The low levels of He₉H₆²³⁺ as a centred cube with a larger concentric octahedron

Nucleus 1 (charge 2) is at the origin; nuclei 2–9 (charge 2) are 0.8 from the origin along (±1,±1,±1); nuclei 10–15 (charge 1) are 1.2 from the origin along ±x, ±y and ±z. They are held fixed. An electron in ℝ³, at distances r₁, …, r₁₅ from them, has H = −½Δ − 2/r₁ − … − 2/r₉ − 1/r₁₀ − … − 1/r₁₅ in atomic units. Which levels lie below −16.245, and in what order?

Bounds are rounded outwards (lower ones down, upper ones up). Gaps come from the printed bounds.

The point group Oh makes the sites within {2–9} and {10–15} equivalent. Its 10 symmetry sectors are named here by a function that belongs to each, about the centroid, (s) being the invariant one; (x²−y²) is 2-fold, and (x,y,z) and (xy) are 3-fold. The second level of (s) is called 2(s). One s orbital on each of the 15 sites spans 3×(s), 2×(x,y,z), (xy), (x²−y²) and (xyz).

The table gives the distances Rᵢⱼ and, from their unrounded values, the potential of the other charges Zⱼ and ⟨H⟩ (rounded up) in each nucleus's own 1s orbital.
site | to 1 | to 2–9 | to 10–15 | Σ Zⱼ/Rᵢⱼ | 1s energy
1 | – | 0.8 (×8) | 1.2 (×6) | 25.0 | −24.7
2 | 0.8 | 0.924 (×3), 1.31 (×3), 1.6 | 0.986 (×3), 1.79 (×3) | 19.6 | −20.5
10 | 1.2 | 0.986 (×4), 1.79 (×4) | 1.70 (×4), 2.4 | 17.0 | −14.3

By Birman–Schwinger, the levels below −(5.7)²/2 are as many as the eigenvalues above 5.7 of Σ ZᵢPᵢₙ/n, where Zᵢ is site i's charge and Pᵢₙ projects on its shell n of Sturmians (hydrogen orbitals with exponent 5.7) in the inner product of −½Δ + 16.245. Past shell N, replacing 1/n by 0 can only lower that count, and by 1/(N+1) only raise it. The larger count is finite once 24/(N+1) < 5.7, from N = 4 on. Interval arithmetic gives these numbers of levels in each sector, and of states in all:
N | (s) | (x,y,z) | (xy) | (x²−y²) | others | states | time
2 | ≥0 | ≥0 | ≥0 | ≥0 | ≥0 | ≥0 | 20 ms
3 | ≥1 | ≥0 | ≥0 | ≥0 | ≥0 | ≥1 | 30 ms
4 | 1–4 | 0–3 | 0–2 | 0–1 | 0–2 | 1–25 | 80 ms
6 | 2 | 1 | 0–1 | 0–1 | 0–1 | 5–11 | 0.1 s
8 | 2 | 1 | 1 | 1 | 0 | 10 | 0.3 s
So exactly 10 states, not counting spin, lie below −16.245.

Moving the exponent from 5.7 until a count changes encloses each level E.
level | N=4 (0.2 s) | N=8 (0.4 s) | N=14 (4.5 s) | functions | last gap/(−E)
1(s) | [−27.4, −21.5] | [−26.373, −26.276] | [−26.345, −26.327] | 455 | 0.07%
2(s) | [−21.8, −11.6] | [−18.81, −18.48] | [−18.731, −18.694] | 455 | 0.2%
1(x,y,z) | [−23.8, −15.7] | [−21.89, −21.71] | [−21.847, −21.823] | 1080 | 0.1%
1(xy) | [−22.0, −10.8] | [−18.54, −18.09] | [−18.443, −18.397] | 1004 | 0.3%
1(x²−y²) | [−19.3, −10.0] | [−17.16, −16.99] | [−17.1434, −17.1374] | 697 | 0.04%
Of 9 pairs of levels in different sectors, these columns order 1, 8 and 9. N = 14 proves 1(s) < 1(x,y,z) < 2(s) < 1(xy) < 1(x²−y²).

The first excitation, to 1(x,y,z), costs between 4.48 and 4.53.

With all lengths times 0.5, N = 14 gives 1(s) in [−47.034, −47.021], 1(x,y,z) in [−35.503, −35.488], 2(s) in [−27.130, −27.119], 1(xy) in [−25.724, −25.703] and 1(x²−y²) in [−25.0321, −25.0264]. So these levels have the same order at both sizes.